Density-matrix bounds for aminophosphaethyne (H₂NCP) as the C–P bond stretches, (10e, 9o)

The model geometry is planar C2v, with these bond lengths in Å: C–P 1.56; C–N 1.32; each N–H 1.01. Angles: P–C–N 180°, H1–N–C 121°. From there C–P is set to r = 1.3, 1.56, 1.9, 2.3, 2.7, 3.1 and 3.9 Å, the pieces moving rigidly. At each point H is the Coulomb Hamiltonian of 10 electrons in the 9 natural orbitals of a ¹A₁ CASSCF/def2-SVP solution, with 10 inner orbitals (7 a₁, 1 b₁, 2 b₂) kept full. This finite model is defined by its integrals in double precision, and its lower bounds say nothing about the continuum.

Orbitals at 1.56 Å (C2v labels; main atomic weights):
1 (b₁): π(C–N); N 2p 86%, C 2p 12%
2 (a₁): σ(C–N); N 2p 46%, C 2s 24%
3 (a₁): σ(C–P); P 3p 44%, C 2p 30%
4 (b₁): π(C–P); P 3p 63%, C 2p 35%
5 (b₂): in-plane π(C–P); C 2p 52%, P 3p 46%
6 (b₂): in-plane π*(C–P); P 3p 52%, C 2p 44%
7 (b₁): π*(C–P, C–N); C 2p 53%, P 3p 35%
8 (a₁): σ*(C–P, C–N); C 2s 46%, P 3p 32%
9 (a₁): σ*(C–P, C–N); C 2p 45%, N 2p 18%, N 2s 13%

E(r) is H's lowest singlet eigenvalue, in millihartree (mEh) from −433.983 hartree. The correlation energy will mean its depth below the restricted Hartree–Fock solution of H that is reached from Φ, the closed-shell determinant of these orbitals with most weight in that state. How do the lower bounds hold up along this path, and do MP2 or coupled cluster fall below them?

Energy bounds are rounded outwards (lower ones down, upper ones up), and MP2, CCSD and CCSD(T) energies towards E. The bounds' gaps, and the percentages that follow, come from the printed numbers.

⟨H⟩ is linear in the one- and two-electron density matrices (the moments), so its minimum under conditions that every state obeys is a lower bound, here certified in interval arithmetic. The minimizing moments are called the optimum. With annihilators a, occupations n = a†a and their total N, ⟨B†B⟩ ≥ 0 for any linear combination B of monomials aa (D), a†a† (Q) or a†a (G). For aaa (T1) or a†aa (T2), the three-electron terms cancel in ⟨B†B + BB†⟩ ≥ 0. The moments are spin-invariant, and obey the sum rules ⟨X(N − 10)⟩ = ⟨XS_z⟩ = 0 for X = 1 or a†a.

Full CI gives the trial state Ψ (¹A₁), which is numerically exact, so the gaps below are the lower bounds' own slack.
r | natural occupations | weight of Φ | correlation energy | E ≤
1.3 Å | 1.99 1.98 1.98 1.96 1.96 0.05 0.04 0.02 0.01 | 0.94 | 103 | 0.331
1.56 Å | 1.99 1.98 1.97 1.94 1.92 0.08 0.07 0.03 0.02 | 0.91 | 125 | −125.894
1.9 Å | 1.98 1.98 1.95 1.92 1.85 0.16 0.10 0.05 0.02 | 0.85 | 155 | −71.44
2.3 Å | 1.98 1.97 1.92 1.92 1.67 0.33 0.11 0.08 0.02 | 0.76 | 174 | 23.02
2.7 Å | 2.00 1.98 1.96 1.95 1.37 0.63 0.05 0.03 0.02 | 0.65 | 192 | 75.284
3.1 Å | 2.00 1.98 1.97 1.96 1.18 0.82 0.05 0.02 0.02 | 0.56 | 212 | 93.429
3.9 Å | 2.00 1.98 1.98 1.96 1.04 0.96 0.05 0.02 0.01 | 0.50 | 237 | 104.721

Lower bounds, with each gap as a share of the correlation energy:
r | DQ | DQG | DQG+T1 | DQG+T1+T2
1.3 Å | −534 (519%) | −12.76 (13%) | −4.84 (5.0%) | −0.203 (0.52%)
1.56 Å | −785 (527%) | −143.46 (14%) | −133.42 (6.0%) | −126.917 (0.82%)
1.9 Å | −1065 (641%) | −96.7 (16%) | −83.82 (8.0%) | −73.64 (1.4%)
2.3 Å | −1303 (762%) | −11.6 (20%) | 4.97 (10%) | 19.21 (2.2%)
2.7 Å | −1133 (629%) | 49.1 (14%) | 63.98 (5.9%) | 73.873 (0.73%)
3.1 Å | −778 (411%) | 75.60 (8.4%) | 86.08 (3.5%) | 92.774 (0.31%)
3.9 Å | −563 (282%) | 89.73 (6.3%) | 98.55 (2.6%) | 104.221 (0.21%)
mean seconds | 0.1 | 0.2 | 0.6 | 4.4

Next is the DQG optimum, uncertified. An eigenvalue is the least value of a condition's mean square over B with coefficients of norm 1 (– if above −10⁻⁵). At 2.3 Å, 2.7 Å, 3.1 Å and 3.9 Å another singlet is so close that the optimum may resemble a mixture of states.
r | DQG gap | largest difference from Ψ's occupations | T1 eigenvalue | T2 eigenvalue | gap closed by T1
1.3 Å | 13.091 | 0.0098 | −0.0065 | −0.0093 | 60%
1.56 Å | 17.566 | 0.019 | −0.0091 | −0.013 | 57%
1.9 Å | 25.26 | 0.034 | −0.013 | −0.020 | 51%
2.3 Å | 34.62 | 0.055 | −0.023 | −0.036 | 48%
2.7 Å | 26.184 | 0.096 | −0.016 | −0.026 | 57%
3.1 Å | 17.829 | 0.050 | −0.011 | −0.020 | 59%
3.9 Å | 14.991 | 0.023 | −0.0089 | −0.019 | 59%

At 1.56 Å, Ψ has the leading weights |222220000⟩ 0.911, |222202000⟩ 0.020, |222111100⟩ 0.019 (digits are occupations of that point's natural orbitals, in order). The DQG optimum violates T1, for example on orbitals 2 [σ(C–N)], 3 [σ(C–P)] and 8, 9 [σ*(C–P, C–N)]. Take B₁ = a₉↑a₈↑a₂↑ and B₂ = a₉↑a₈↑a₃↑ (braces are anticommutators).
rounded mean of | Ψ | DQG
{B₁†, B₁} = n₂↑n₈↑n₉↑ + (1−n₂↑)(1−n₈↑)(1−n₉↑) = 1 − n₂↑ − n₈↑ − n₉↑ + n₂↑n₈↑ + n₂↑n₉↑ + n₈↑n₉↑ | 0.0012 | 0.0022
{B₂†, B₂} = n₃↑n₈↑n₉↑ + (1−n₃↑)(1−n₈↑)(1−n₉↑) | 0.0018 | −0.0002
{B₁†, B₂} = [n₈↑n₉↑ − (1−n₈↑)(1−n₉↑)]a†₂↑a₃↑ = −(1 − n₈↑ − n₉↑)a†₂↑a₃↑ | −0.0012 | −0.0027
The last column's −0.0002 for B₂ is already impossible, and the cross term makes it worse. For B = B₁ + B₂, ⟨B†B + BB†⟩ = 0.0022 − 0.0002 − 2×0.0027 = −0.0034, against 0.0006 in Ψ. Alone, this 2×2 block gives E ≥ −143.17, closing 1.7% of the gap.

That optimum also violates T2, for example on orbitals 4 [π(C–P)], 5 [in-plane π(C–P)], 6 [in-plane π*(C–P)] and 7 [π*(C–P, C–N)]. Take B₁ = a†₇↓a₆↑a₄↑ and B₂ = a†₄↓a₅↑a₄↑.
rounded mean of | Ψ | DQG
{B₁†, B₁} = n₄↑n₆↑(1−n₇↓) + (1−n₄↑)(1−n₆↑)n₇↓ = n₇↓ + n₄↑n₆↑ − n₄↑n₇↓ − n₆↑n₇↓ | 0.0386 | 0.0424
{B₂†, B₂} = n₄↑(1−n₄↓)n₅↑ + (1−n₄↑)n₄↓(1−n₅↑) | 0.0088 | 0.0034
{B₁†, B₂} = [n₄↑ + (1−n₄↑)]a†₄↓a†₆↑a₇↓a₅↑ = a†₄↓a†₆↑a₇↓a₅↑ | −0.0153 | −0.0162
In the last column the cross term's size exceeds the Cauchy–Schwarz limit √(0.0424×0.0034) = 0.0120. For B = B₁ + 2B₂, ⟨B†B + BB†⟩ = 0.0424 + 4×0.0034 − 4×0.0162 = −0.0088, against 0.0126 in Ψ. Alone, this 2×2 block gives E ≥ −143.39, closing 0.4% of the gap.

At 2.3 Å, where the DQG gap is largest in mEh, Ψ has the leading weights |222220000⟩ 0.756, |222202000⟩ 0.119, |221211100⟩ 0.025. The DQG optimum violates T1, for example on orbitals 3 [π(C–P)], 4 [σ(C–P)] and 8 [σ*(C–P)]. Take B₁ = a₈↓a₄↑a₃↑ and B₂ = a₈↑a₄↑a₃↓.
rounded mean of | Ψ | DQG
{B₁†, B₁} = n₃↑n₄↑n₈↓ + (1−n₃↑)(1−n₄↑)(1−n₈↓) = 1 − n₃↑ − n₄↑ − n₈↓ + n₃↑n₄↑ + n₃↑n₈↓ + n₄↑n₈↓ | 0.017 | 0.008
{B₂†, B₂} = n₃↓n₄↑n₈↑ + (1−n₃↓)(1−n₄↑)(1−n₈↑) | 0.010 | −0.001
{B₁†, B₂} = [n₄↑ + (1−n₄↑)]a†₃↑a†₈↓a₈↑a₃↓ = a†₃↑a†₈↓a₈↑a₃↓ | 0.003 | 0.010
The last column's −0.001 for B₂ is already impossible, and the cross term makes it worse. For B = B₁ − B₂, ⟨B†B + BB†⟩ = 0.008 − 0.001 − 2×0.010 = −0.013, against 0.021 in Ψ. Alone, this 2×2 block gains next to nothing.

That optimum also violates T2, for example on orbitals 3 [π(C–P)], 4 [σ(C–P)] and 5 [in-plane π(C–P)]. Take B₁ = a†₃↓a₅↑a₄↑ and B₂ = a†₄↓a₅↑a₃↑.
rounded mean of | Ψ | DQG
{B₁†, B₁} = (1−n₃↓)n₄↑n₅↑ + n₃↓(1−n₄↑)(1−n₅↑) = n₃↓ − n₃↓n₄↑ − n₃↓n₅↑ + n₄↑n₅↑ | 0.017 | 0.023
{B₂†, B₂} = n₃↑(1−n₄↓)n₅↑ + (1−n₃↑)n₄↓(1−n₅↑) | 0.019 | 0.007
{B₁†, B₂} = −[n₅↑ + (1−n₅↑)]a†₄↑a†₄↓a₃↓a₃↑ = −a†₄↑a†₄↓a₃↓a₃↑ | −0.009 | −0.020
In the last column the cross term's size exceeds the Cauchy–Schwarz limit √(0.023×0.007) = 0.013. For B = B₁ + B₂, ⟨B†B + BB†⟩ = 0.023 + 0.007 − 2×0.020 = −0.010, against 0.018 in Ψ. Alone, this 2×2 block gains next to nothing.

At 3.9 Å, Ψ has the leading weights |222220000⟩ 0.499, |222202000⟩ 0.456, |222020200⟩ 0.0068. The DQG optimum violates T2, for example on orbitals 4 [π(C–N)], 5 [in-plane π(C–P)], 6 [in-plane π*(C–P)] and 7 [π*(C–N)]. Take B₁ = a†₅↓a₇↑a₆↑ and B₂ = a†₇↓a₇↑a₄↑.
rounded mean of | Ψ | DQG
{B₁†, B₁} = (1−n₅↓)n₆↑n₇↑ + n₅↓(1−n₆↑)(1−n₇↑) = n₅↓ − n₅↓n₆↑ − n₅↓n₇↑ + n₆↑n₇↑ | 0.5191 | 0.5235
{B₂†, B₂} = n₄↑n₇↑(1−n₇↓) + (1−n₄↑)(1−n₇↑)n₇↓ | 0.0024 | 0.0022
{B₁†, B₂} = −[n₇↑ + (1−n₇↑)]a†₆↑a†₇↓a₅↓a₄↑ = −a†₆↑a†₇↓a₅↓a₄↑ | 0.0235 | 0.0525
In the last column the cross term's size exceeds the Cauchy–Schwarz limit √(0.5235×0.0022) = 0.0339. For B = B₁ − 7B₂, ⟨B†B + BB†⟩ = 0.5235 + 49×0.0022 − 14×0.0525 = −0.1037, against 0.3077 in Ψ. Alone, this 2×2 block, the better of two tried, gives E ≥ 89.85, closing 0.8% of the gap.

MP2, CCSD (iterated from the CISD amplitudes) and CCSD(T) are floating-point values for the same H, on the restricted Hartree–Fock solution that Φ relaxes to. A value below a lower bound is marked with the first rung that shows it. Unmarked values lie above E.
r | HOMO–LUMO gap (hartree) | MP2 | CCSD | CCSD(T)
1.3 Å | 0.66 | 10.9 | 1.63 | 1.02
1.56 Å | 0.52 | −114.0 | −123.1 | −124.60
1.9 Å | 0.38 | −47.4 | −65.9 | −69.3
2.3 Å | 0.30 | 63.9 | 29.8 | 25.1
2.7 Å | 0.23 | 125.1 | 77.5 | 75.385
3.1 Å | 0.19 | 155.6 | 94.98 | 92.77 < DQG+T1+T2
3.9 Å | 0.14 | 158.9 | 106.02 | 102.82 < DQG+T1+T2
CCSD(T) is below this H's exact energy at 3.1 Å and 3.9 Å, at 3.9 Å by at least 104.221 − 102.82 = 1.401 mEh (0.59% of the correlation energy).

One point's lower bound and another's upper bound enclose E(3.9 Å) − E(1.56 Å), which the trial energies put at 230.615.
conditions | at least | at most | width over that
DQG | 89.73 − (−125.894) = 215.624 | 104.721 − (−143.46) = 248.181 | 14%
DQG+T1 | 98.55 − (−125.894) = 224.444 | 104.721 − (−133.42) = 238.141 | 5.9%
DQG+T1+T2 | 104.221 − (−125.894) = 230.115 | 104.721 − (−126.917) = 231.638 | 0.66%
DQG proves that 1.56 Å is the lowest of these points in this orbital space, whereas DQ cannot rule out 1.3 Å, 1.9 Å, 2.3 Å, 2.7 Å, 3.1 Å or 3.9 Å.